Critical couplings of the well e^(−r) − e^(−8r)/2, from Birman–Schwinger traces

In the continuum in three dimensions, H = −∇² − g v(r) (ħ = 1, mass ½), with v(r) = e^(−r) − e^(−8r)/2. Bound states with ℓ = 0 appear at couplings g₁ < g₂ < …. Bound the first two from the sums Tₙ = Σⱼ gⱼ⁻ⁿ, then repeat for v multiplied by e^(−r) and for v multiplied by r.

Bounds are rounded outwards (lower ones down, upper ones up). Percentages come from the printed numbers.

At zero energy the reduced radial function obeys f″ = −g v f. Starting from f(∞) = 1, it is regular when the Jost function D(g) = f(0) vanishes. In f = Σ(−g)ⁿfₙ, with f₀ = 1, each fₙ₊₁ is v fₙ integrated twice from infinity. With D = Σ(−g)ⁿdₙ:

v f₀ = e^(−r) − e^(−8r)/2
f₁ = e^(−r) − e^(−8r)/128
d₁ = 1 − 1/128 = 127/128 = 0.9921875
v f₁ = e^(−2r) − 65e^(−9r)/128 + e^(−16r)/256
f₂ = e^(−2r)/4 − 65e^(−9r)/10368 + e^(−16r)/65536
d₂ = 1/4 − 65/10368 + 1/65536 = 1293905/5308416 ≈ 0.2437460
d₃ ≈ 0.02647597, d₄ ≈ 0.001612529, d₅ ≈ 0.00006272201

Decimals are shown rounded, and later steps use unrounded values. D is the determinant Π(1 − g/gⱼ) of a positive kernel, so T₁ = d₁, T₂ = d₁T₁ − 2d₂, and so on by Newton's identities:

T₂ = 16129/16384 − 1293905/2654208 = 1318993/2654208 ≈ 0.4969441
T₃ ≈ 0.4930617 − 0.2418417 + 0.07942791 ≈ 0.3306479
T₄ ≈ 0.3280647 − 0.1211281 + 0.02626913 − 0.006450115 ≈ 0.2267556
T₅ ≈ 0.1562608

Positivity means Tₙ^(−1/n) < g₁ < Tₙ₋₁/Tₙ. By Bonferroni's inequalities, the first zero of D cut off at order n is a lower bound for odd n and an upper one for even n. A validated node count gives 1.4496086 < g₁ < 1.4496088, and brackets give each printed bound's relative error, from the middle of that interval.

n | Tₙ^(−1/n) | Tₙ₋₁/Tₙ | zero at order n
1 | 1.00 (31%) | none | 1.00 (31%)
2 | 1.418 (2.2%) | 2.00 (38%) | 1.84 (27%)
3 | 1.4461 (0.24%) | 1.503 (3.7%) | 1.434 (1.1%)
4 | 1.44914 (0.032%) | 1.4582 (0.59%) | 1.45051 (0.062%)
5 | 1.449539 (0.0048%) | 1.4512 (0.11%) | 1.449573 (0.0025%)

Four traces also define a 2×2 Ritz problem, (T₁ − gT₂)(T₃ − gT₄) = (T₂ − gT₃)², or g² − 18.07382g + 24.16314 = 0. Its roots G₁ ≈ 1.45386 and G₂ ≈ 16.620 give g₁ ≤ 1.4539, 2.0 times closer than T₃/T₄, and g₂ ≤ 16.62. Taking G₂⁻⁴ ≈ 0.0000131 out of T₄ raises that trace's bound from 1.449140 to g₁ ≥ 1.449161, which removes 4.5% of its error. Taking G₁⁻² ≈ 0.47310 out of T₂ gives g₂ ≥ 6.47, which is 16% below the node count's g₂ ≈ 7.6996.

For v multiplied by e^(−r):
v f₀ = e^(−2r) − e^(−9r)/2
f₁ = e^(−2r)/4 − e^(−9r)/162
d₁ = 1/4 − 1/162 = 79/324 ≈ 0.2438272
v f₁ = e^(−4r)/4 − 85e^(−11r)/648 + e^(−18r)/324
f₂ = e^(−4r)/64 − 85e^(−11r)/78408 + e^(−18r)/104976
d₂ = 1/64 − 85/78408 + 1/104976 = 739285/50808384 ≈ 0.01455045
d₃ ≈ 0.0003827577, d₄ ≈ 5.639618×10⁻⁶
T₂ = 6241/104976 − 739285/25404192 = 771037/25404192 ≈ 0.03035078
T₃ ≈ 0.0074003441 − 0.0035477956 + 0.0011482731 ≈ 0.005000822
T₄ ≈ 0.00121933613 − 0.00044161757 + 0.00009332672 − 0.00002255847 ≈ 0.0008484868
Then g² − 74.06443g + 400.7513 = 0, so 5.8592 ≤ g₁ ≤ 5.878 and, from T₂, 26.7 ≤ g₂ ≤ 68.2.

For v multiplied by r:
v f₀ = r e^(−r) − r e^(−8r)/2
f₁ = (2 + r)e^(−r) − (1/512 + r/128)e^(−8r)
d₁ = 2 − 1/512 = 1023/512 ≈ 1.998047
v f₁ = (2r + r²)e^(−2r) − (513r/512 + 65r²/128)e^(−9r) + (r/1024 + r²/256)e^(−16r)
f₂ = (7/8 + r + r²/4)e^(−2r) − (1799/559872 + 5657r/373248 + 65r²/10368)e^(−9r) + (7/8388608 + r/131072 + r²/65536)e^(−16r)
d₂ = 7/8 − 1799/559872 + 7/8388608 ≈ 0.8717876
d₃ ≈ 0.1623595, d₄ ≈ 0.01668185
T₂ = 1046529/262144 − 15993715661/9172942848 ≈ 2.248616
T₃ ≈ 4.492840 − 1.741872 + 0.4870784 ≈ 3.238046
T₄ ≈ 6.469768 − 1.960316 + 0.324402 − 0.066727 ≈ 4.767127
Then g² − 9.568740g + 6.027825 = 0, so 0.676767 ≤ g₁ ≤ 0.6780 and, from T₂, 3.69 ≤ g₂ ≤ 8.90.

In these two cases node counts give g₁ ≈ 5.8610 and 0.676867, and g₂ ≈ 31.706 and 4.3126, so g₂/g₁ goes from 5.31 to 5.41 and 6.37. Bargmann's 1/T₁ now falls short of g₁ by 30% and 26%, and T₂^(−1/2) by 2.1% and 1.5%.